Weighted clusters for the transverse-field Ising ferromagnet on the kagome lattice with fully connected hexagons, J = (−0.5, −0.5, −1), h = 2.5

Spins 1/2 with Pauli matrices X, Y, Z sit on the infinite kagome lattice with fully connected hexagons. Its 2D cell has three sites (A1 to A3), and A2(0,−1) is A2 shifted by (0,−1) cells. Each cell's 15 bonds form three symmetry classes:
class 1, J₁ = −0.5: A1–A2, A1–A2(0,−1), A1–A3, A1–A3(1,−1), A2–A3, A2–A3(1,0) (making a connected net)
class 2, J₂ = −0.5: A1–A2(−1,0), A1–A2(1,−1), A1–A3(1,0), A1–A3(0,−1), A2–A3(0,1), A2–A3(1,−1) (second neighbours, making separate nets)
class 3, J₃ = −1: A1–A1(1,0), A2–A2(1,−1), A3–A3(0,1) (diameters of the hexagons, making chains)
H = Σ J ZᵢZⱼ − h Σ Xᵢ counts each bond once, with h = 2.5. Bound the ground-state energy per site, e.

Bounds are rounded outwards (lower ones down, upper ones up). Gaps and percentages come from the printed numbers.

Let z₁, z₂, z₃ be the means of ⟨ZZ⟩ over each class and x that of ⟨X⟩ over the sites. Then e = −z₁ − z₂ − z₃ − 2.5 x. A site's X term anticommutes with its half of its bonds, of norm 3. Their squares add, so e ≥ −√(2.5² + 3²) ≥ −3.9052.

Any state bounds e from above. These repeat a unit along the given cell vectors, perhaps with commuting or disjoint gates on top, so that interval arithmetic can evaluate them on the infinite lattice.
optimized unit | repeated by | e ≤
three unentangled spins | (1,0) (0,1) | −3.5208
three spins with 15 commuting gates exp(−iθSᶻSᶻ), one a bond, in local axes | (1,0) (0,1) | −3.5238
one 16-site and one 2-site cluster | (2,−2) (1,2) | −3.5225
one 15-site and one 6-site cluster joined by five 4-site gates | (2,−3) (1,2) | −3.5234

For Anderson's cluster bound, spread one cell's total couplings, −3 for z₁, −3 for z₂, −3 for z₃ and −7.5 for x, over the matching terms in a cluster, to make an operator W. Averaged over its symmetry copies, ⟨W⟩ = 3e in the ground state, so e ≥ λ/3 for its lowest eigenvalue λ. The weights can be tuned, and other terms added with weights that cancel over equivalent places, since neither changes that average. These are six of 50 clusters tried with tuned weights, each the best trade-off of bound and simplicity in its size range, except II, picked as a weaker contrast:
I, a class-1 bond with three of its 13 neighbours: A1, A2, A3, A1(1,0), A2(1,−1)
II, a triangle with one of its 16 neighbours and one further site: A1, A3, A2(−1,0), A3(0,1), A3(0,2)
III, A1 with six of its ten neighbours: A1, A1(1,0), A1(−1,0), A2, A3, A2(0,−1), A3(1,−1)
IV, a class-2 triangle with six of its 18 neighbours: A1, A2(−1,0), A3(0,−1), A3, A1(−1,0), A2(0,−1), A1(1,0), A3(0,−2), A2(−2,1)
V, A1 with its ten neighbours: A1, A1(1,0), A1(−1,0), A2, A3, A2(0,−1), A3(1,−1), A2(−1,0), A3(1,0), A3(0,−1), A2(1,−1)
VI, A1 with its ten neighbours and two further sites: A1, A1(1,0), A1(−1,0), A1(2,0), A1(−2,0), A2, A3, A2(0,−1), A3(1,−1), A2(−1,0), A3(1,0), A3(0,−1), A2(1,−1)

The table has certified lower bounds on e, with the number of free weights in brackets. The gap is from a row's best bound to the best trial state's energy, relative to that energy's magnitude, 3.5238.
cluster | sites | bonds by class | equal weights | tuned weights | added pair terms | added three-site terms | gap | seconds
I | 5 | 4+2+2 | −3.6298 | −3.5649 (4) | −3.5646 (8) | −3.5646 (17) | 1.2% | 0.1
II | 5 | 2+1+2 | −3.6881 | −3.5901 (4) | −3.5894 (6) | −3.5893 (8) | 1.9% | 0.1
III | 7 | 6+6+2 | −3.5860 | −3.5396 (4) | −3.5384 (8) | −3.5384 (12) | 0.41% | 0.4
IV | 9 | 6+6+6 | −3.7441 | −3.5292 (4) | −3.5282 (8) | −3.5280 (25) | 0.12% | 1
V | 11 | 14+12+6 | −3.5456 | −3.5265 (10) | −3.5251 (30) | −3.5249 (139) | 0.031% | 46
VI | 13 | 14+12+8 | −3.6248 | −3.5259 (12) | −3.5246 (43) | not run | 0.023% | 24
On VI, tuned weights close 98% of the gap from −3.6248 and added pair terms 1.3%.

Number the sites of IV from 1 to 9. Each row's terms share its weight evenly.
for | terms | equal weight | mean in a ground state of that W | tuned weight
z₁ | 1–4, 1–6, 2–4, 2–5, 3–5, 3–6 | −3 | 0.888 | −3
z₂ | 1–2, 1–3, 2–3 | −1.5 | 0.895 | −2
z₂ | 4–5, 4–6, 5–6 | −1.5 | 0.882 | −1
z₃ | 1–5, 2–6, 3–4 | −1.5 | 0.888 | −1.8
z₃ | 1–7, 2–9, 3–8 | −1.5 | 0.474 | −1.2
x | 1, 2, 3 | −2.5 | 0.324 | −4.2
x | 4, 5, 6 | −2.5 | 0.346 | −2.8
x | 7, 8, 9 | −2.5 | 0.872 | −0.5
Equal weights let x be 0.324 on site 1 but 0.872 on the equivalent site 7. Tuning gives these two terms the weights −1.4 and −0.17, and both means become 0.434 in a mixture of the tuned W's lowest states. With these rounded weights, interval Cholesky factorization proves W ≥ −10.5877, so e ≥ −3.5293. The table's −3.5292 comes from a separate certificate, with the weights tuned to seven decimals.

The best lower bound is the table's entry for VI with added pair terms, whose certificate isn't printed. So −3.5246 ≤ e ≤ −3.5238. Quantum Monte Carlo on 972 sites at temperature 1/10 gives an uncertified −3.5241 ± 0.0010.

Retuning cluster V, without added terms, at other values of h gives these bounds, beside its uncertified means:
h | e ≥ | z₁ | z₂ | z₃ | x
1 | −3.0835 | 0.97 | 0.97 | 0.97 | 0.17
1.5 | −3.1882 | 0.94 | 0.94 | 0.94 | 0.25
2 | −3.3355 | 0.89 | 0.89 | 0.89 | 0.34
3 | −3.7637 | 0.73 | 0.73 | 0.74 | 0.52
3.5 | −4.0518 | 0.61 | 0.61 | 0.62 | 0.63
4.5 | −4.7919 | 0.33 | 0.33 | 0.36 | 0.84
Used as a trial state at another h, the original ground state has energy e + (−x)(h − 2.5), which can't be below that row's bound. Since e ≤ −3.5238, h = 3 gives x ≤ (−3.7637 + 3.5238)/(−0.5) ≤ 0.480 and h = 2 gives x ≥ (−3.3355 + 3.5238)/0.5 ≥ 0.376.